A particle in a polyomino of 18 squares

· · · A · ·
· · · B C D
E F G H I ·
J K L M N ·
O P Q R · ·

A to R are unit squares. Bound the lowest eigenvalue λ of the continuum −∇² in the lettered region, with ψ = 0 on its walls. Is the five-point finite-difference eigenvalue a bound here?

Bounds are rounded outwards (lower ones down, upper ones up). Gaps and percentages come from the printed bounds.

Enlarging the region lowers λ, so the enclosing 6×5 box gives λ ≥ π²(1/36 + 1/25) ≥ 0.6689. Rounding it into a disc of the same area 18 also lowers it (Faber–Krahn), so λ ≥ 2.4048²π/18 ≥ 1.009. Along a wall-to-wall chord of length ℓ, the kinetic energy is at least π²/ℓ² per unit probability. Summed over the axis-parallel chords through a point, 1/ℓ² is 1/25 + 1/25 = 2/25 in H and M; 1/25 + 1/16 = 41/400 in R; 1/25 + 1/9 = 34/225 in B, E, F, G, I, J, K, L and N; 1/16 + 1/9 = 25/144 in O, P and Q; 1/9 + 1/9 = 2/9 in C; 1/25 + 1 = 26/25 in A; and no less in D. So λ ≥ 2π²/25 ≥ 0.7895.

The inscribed 4×3 rectangle EFGHJKLMOPQR gives λ ≤ 25π²/144 ≤ 1.714. A better trial state mixes the normalized ground states of three rectangles, each extended by zero: u₁ on EFGHJKLMOPQR (4×3, level 1.714), u₂ on EFGHIJKLMN (5×2, level 2.863) and u₃ on BCHIMN (2×3, level 3.565). Where they overlap, (∫uᵢuⱼ, ∫∇uᵢ·∇uⱼ) is (0.753, 1.13) for u₁u₂; (0.0757, −0.283) for u₁u₃; (0.369, 0.551) for u₂u₃. These are rounded to the safe side, and ψ = 10u₁ + u₂ + 2u₃ has ∫ψ² ≥ 124.564 and ∫|∇ψ|² ≤ 202.007, so λ ≤ 1.622.

Hersch's method gives each shared edge its own number p, and adds p∫ψ² over that edge to the energy on one side and −p∫ψ² on the other, which changes nothing in total. Each square then separates into intervals with these Robin coefficients at their ends (∞ at walls), and λ is at least the lowest square's level. The table gives each interval's two coefficients and its ground state, with rounded constants and coordinates measured within the square, and adds up the exact levels, each rounded down.

square | x ends: ground state | y ends: ground state | level ≥
A | (∞, ∞): sin(πx) | (−2.91, ∞): sinh(2.89(1−y)) | 9.869 − 8.365 = 1.504
B | (∞, 0.66): sin(1.90x) | (−1.52, 2.91): sinh(1.47(1−y) + 0.56) | 3.626 − 2.155 = 1.471
C | (−0.66, 2.91): sin(0.433(1−x) + 0.15) | (−0.53, ∞): sin(1.13(1−y)) | 0.187 + 1.284 = 1.471
D | (−2.91, ∞): sinh(2.89(1−x)) | (∞, ∞): sin(πy) | −8.365 + 9.869 = 1.504
E | (∞, −0.87): sin(0.616x) | (−0.6, ∞): sin(1.05(1−y)) | 0.380 + 1.108 = 1.488
F | (0.87, −0.22): cos(0.613x − 0.96) | (−0.6, ∞): sin(1.05(1−y)) | 0.375 + 1.108 = 1.483
G | (0.22, −0.2): sinh(0.154x + 0.87) | (−0.44, ∞): sin(1.23(1−y)) | −0.024 + 1.503 = 1.479
H | (0.2, 0.64): cos(0.865x − 0.23) | (−0.18, 1.52): sin(0.852(1−y) + 0.51) | 0.747 + 0.725 = 1.472
I | (−0.64, ∞): sin(1.00(1−x)) | (0.02, 0.53): cos(0.687y − 0.029) | 1.005 + 0.471 = 1.476
J | (∞, −0.86): sin(0.639x) | (0.6, 0.6): cos(1.04y − 0.52) | 0.408 + 1.089 = 1.497
K | (0.86, −0.22): cos(0.608x − 0.96) | (0.62, 0.6): cos(1.05y − 0.53) | 0.369 + 1.105 = 1.474
L | (0.22, 0.28): cos(0.692x − 0.31) | (0.66, 0.44): cos(0.999y − 0.58) | 0.479 + 0.997 = 1.476
M | (−0.28, 1.29): sin(0.694(1−x) + 0.49) | (1.06, 0.18): cos(0.996y − 0.82) | 0.481 + 0.991 = 1.472
N | (−1.29, ∞): sinh(0.960(1−x)) | (∞, −0.02): sin(1.56y) | −0.923 + 2.427 = 1.504
O | (∞, −0.87): sin(0.616x) | (∞, −0.6): sin(1.05y) | 0.380 + 1.108 = 1.488
P | (0.87, −0.19): cos(0.646x − 0.93) | (∞, −0.62): sin(1.03y) | 0.417 + 1.057 = 1.474
Q | (0.19, 0.37): cos(0.727x − 0.26) | (∞, −0.66): sin(0.976y) | 0.528 + 0.953 = 1.481
R | (−0.37, ∞): sin(1.29(1−x)) | (∞, −1.06): sinh(0.427y) | 1.668 − 0.183 = 1.485

Hence λ ≥ 1.471, set by B and C. Subdividing tightens this. Each row below uses the optimal p on its grid for the lower bound, and Rayleigh–Ritz with piecewise biquadratic functions for the upper one. Graded parts grow as 1:3:5:… from both ends.

parts per side | numbers p | functions | lower | upper | gap/upper | time
1 | 25 | 51 | 1.477 | 1.552 | 4.8% | 6 ms
2 equal | 122 | 245 | 1.509 | 1.545 | 2.3% | 20 ms
4 equal | 532 | 1065 | 1.526 | 1.542 | 1.0% | 40 ms
8 equal | 2216 | 4433 | 1.5339 | 1.5406 | 0.43% | 0.2 s
8 graded | 2216 | 4433 | 1.5363 | 1.5401 | 0.25% | 0.1 s
16 graded | 9040 | 18081 | 1.5388 | 1.5400 | 0.078% | 0.8 s

The certificate's 1.471 closes 87% of the gap between Faber–Krahn's 1.009 and the upper bound 1.5400.

On a box, the five-point Laplacian always underestimates λ. On this region it gives, in floating point:

spacing | inner points | eigenvalue | verdict
1/2 | 51 | 1.5521 | too high
1/3 | 130 | 1.5519 | too high
1/4 | 245 | 1.5499 | too high
1/6 | 583 | 1.5468 | too high
1/8 | 1065 | 1.5450 | too high
1/12 | 2461 | 1.5432 | too high
1/16 | 4433 | 1.5422 | too high
1/24 | 10105 | 1.5413 | too high

So it is not a lower bound here.